The order of the low levels of Be₂H⁷⁺ (isosceles triangle with apex angle 150°, R = 0.8 bohr)

Two electrons move in the continuum around fixed nuclei: Be(1) and Be(2) are each a distance R from H, at an angle of 150°, where R = 0.8. In atomic units Ĥ = h₁ + h₂ + 1/r₁₂, with h = −∇²/2 − 4/r_Be(1) − 1/r_H − 4/r_Be(2). Energies omit the nuclear repulsion, 2·4/0.8 + 16/1.5455 ≈ 20.353. The point group is C2v, with Be(1) at (0, 0.77, −0.02), H at (0, 0, 0.18) and Be(2) at (0, −0.77, −0.02). Levels are numbered 1¹A₁, 2¹A₁, … in each sector. How much of their order can be proved?

Bounds are rounded outwards (lower ones down, upper ones up). Gaps come from the printed numbers.

The states of h below −2.96 are counted by the eigenvalues above 1 of its Birman–Schwinger kernel. Expanding that in 1518 Sturmians, with a bound on the rest, shows that eigenvalue number 16 is at most 0.969, so there are only 15: 7×a₁ + 4×b₂ + 3×b₁ + a₂. Gaussian orbitals |i⟩ approximate those, and 2×a₁ + 3×b₂ + a₂ + b₁ more allow for correlation. Bounds on their residuals prove h ≥ Σ eᵢ|i⟩⟨i| − 2.96(1 − P), where P projects on all 22. These are the main ones used below, with their radius about the centre of charge, their mean inverse distance from each kind of centre (which shows where they sit) and their e:

orbital | √⟨r²⟩ | ⟨1/r_Be(1)⟩ | ⟨1/r_H⟩ | e
1a₁ | 0.813 | 2.22 | 1.45 | −12.146
1b₂ | 0.861 | 2.40 | 1.26 | −11.713
2a₁ | 0.827 | 1.39 | 2.01 | −6.780
3a₁ | 1.09 | 0.97 | 1.10 | −5.757
1b₁ | 1.1 | 0.96 | 1.11 | −5.752
4a₁ | 1.6 | 0.82 | 0.83 | −4.713
3b₂ | 1.7 | 0.84 | 0.69 | −4.287

Without repulsion a configuration has its bare energy, the sum of its e. A state with an electron outside P is only known to lie above −12.146 − 2.96 = −15.106, a ceiling on every bound from these orbitals. Bazley's projection restores part of the repulsion: by Cauchy–Schwarz, 1/r₁₂ is at least the operator that is (Q r₁₂ Q)⁻¹ on a set Q of configurations and 0 elsewhere, so that replacement lowers every level. Here Q holds all 484 products, and the true Ĥ in the same space gives upper bounds (14 s). Each gap is relative to the level's distance below the one-electron ion at −12.141.

level | leading configuration (uncertified) | its bare energy | lower | upper | gap
1¹A₁ | (1a₁)² 74% | −12.146 − 12.146 = −24.292 | −23.287 | −23.261 | 0.23%
1³B₂ | 1a₁ 1b₂ over 99% | −12.146 − 11.713 = −23.859 | −23.164 | −23.148 | 0.15%
1¹B₂ | 1a₁ 1b₂ 98% | −12.146 − 11.713 = −23.859 | −21.794 | −21.533 | 2.8%
2¹A₁ | (1b₂)² 72% | −11.713 − 11.713 = −23.426 | −21.658 | −21.404 | 2.7%
1³A₁ | 1a₁ 2a₁ 99% | −12.146 − 6.780 = −18.926 | −17.938 | −17.887 | 0.89%
3¹A₁ | 1a₁ 2a₁ 95% | −12.146 − 6.780 = −18.926 | −17.706 | −17.522 | 3.4%
2³B₂ | 1b₂ 2a₁ 99% | −11.713 − 6.780 = −18.493 | −17.522 | −17.471 | 0.96%
2¹B₂ | 1b₂ 2a₁ 94% | −11.713 − 6.780 = −18.493 | −17.325 | −17.167 | 3.1%
1³B₁ | 1a₁ 1b₁ 98% | −12.146 − 5.752 = −17.898 | −17.067 | −17.040 | 0.55%
2³A₁ | 1a₁ 3a₁ 98% | −12.146 − 5.757 = −17.903 | −17.064 | −17.037 | 0.55%
1¹B₁ | 1a₁ 1b₁ 96% | −12.146 − 5.752 = −17.898 | −16.992 | −16.943 | 1.0%
4¹A₁ | 1a₁ 3a₁ 95% | −12.146 − 5.757 = −17.903 | −16.981 | −16.925 | 1.2%
1³A₂ | 1b₂ 1b₁ 94% | −11.713 − 5.752 = −17.465 | −16.646 | −16.621 | 0.56%
3³B₂ | 1b₂ 3a₁ 94% | −11.713 − 5.757 = −17.470 | −16.643 | −16.617 | 0.58%
1¹A₂ | 1b₂ 1b₁ 89% | −11.713 − 5.752 = −17.465 | −16.639 | −16.607 | 0.72%
3¹B₂ | 1b₂ 3a₁ 88% | −11.713 − 5.757 = −17.470 | −16.625 | −16.585 | 0.90%
3³A₁ | 1a₁ 4a₁ 95% | −12.146 − 4.713 = −16.859 | −16.210 | −16.184 | 0.64%
5¹A₁ | 1a₁ 4a₁ 91% | −12.146 − 4.713 = −16.859 | −16.169 | −16.126 | 1.1%
4¹B₂ | 1a₁ 3b₂ 51% | −12.146 − 4.287 = −16.433 | −15.936 | −15.917 | 0.50%
4³B₂ | 1a₁ 3b₂ 54% | −12.146 − 4.287 = −16.433 | −15.927 | −15.904 | 0.61%

The same calculation puts every other level at −15.825 or above, so exactly 11·1 + 9·3 = 38 states lie lower, counting each level's spin and spatial degeneracy. The proved order is 1¹A₁ < 1³B₂ < {1¹B₂, 2¹A₁} < 1³A₁ < {3¹A₁, 2³B₂} < 2¹B₂ < {1³B₁, 2³A₁} < {1¹B₁, 4¹A₁} < {1³A₂, 3³B₂, 1¹A₂, 3¹B₂} < 3³A₁ < 5¹A₁ < {4¹B₂, 4³B₂}, with overlapping enclosures in braces.

Separate Temple–Lehmann bounds with correlated Gaussians narrow 1¹A₁ to [−23.262396, −23.2623610], 1³B₂ to [−23.1494033, −23.1493665], 1¹B₂ to [−21.5512374, −21.5512110] and 2¹A₁ to [−21.421723, −21.421641]. That sharpens the order to 1¹A₁ < 1³B₂ < 1¹B₂ < 2¹A₁ < 1³A₁ < {3¹A₁, 2³B₂} < 2¹B₂ < {1³B₁, 2³A₁} < {1¹B₁, 4¹A₁} < {1³A₂, 3³B₂, 1¹A₂, 3¹B₂} < 3³A₁ < 5¹A₁ < {4¹B₂, 4³B₂}.

Where one configuration makes up at least half of both a triplet and a singlet of the same symmetry, the best of these enclosures test Hund's rule. The means are those of the pure configuration in each spin:

configuration | levels | ⟨r₁₂⟩ | ⟨1/r₁₂⟩ | singlet − triplet | lower level
1a₁ 1b₂ | 1³B₂, 1¹B₂ | 1.51, 0.556 | 0.706, 2.46 | [1.5981291, 1.5981923] | triplet
1a₁ 2a₁ | 1³A₁, 3¹A₁ | 1.09, 1.02 | 1.06, 1.44 | [0.181, 0.416] | triplet
1b₂ 2a₁ | 2³B₂, 2¹B₂ | 1.17, 1.01 | 1.04, 1.38 | [0.146, 0.355] | triplet
1a₁ 1b₁ | 1³B₁, 1¹B₁ | 1.31, 1.23 | 0.895, 1.04 | [0.048, 0.124] | triplet
1a₁ 3a₁ | 2³A₁, 4¹A₁ | 1.30, 1.22 | 0.902, 1.05 | [0.056, 0.139] | triplet
1b₂ 1b₁ | 1³A₂, 1¹A₂ | 1.31, 1.29 | 0.901, 0.985 | [−0.018, 0.039] | undecided
1b₂ 3a₁ | 3³B₂, 3¹B₂ | 1.30, 1.28 | 0.909, 1.00 | [−0.008, 0.058] | undecided
1a₁ 4a₁ | 3³A₁, 5¹A₁ | 1.65, 1.63 | 0.718, 0.821 | [0.015, 0.084] | triplet
1a₁ 3b₂ | 4³B₂, 4¹B₂ | 1.77, 1.75 | 0.707, 0.807 | [−0.032, 0.010] | undecided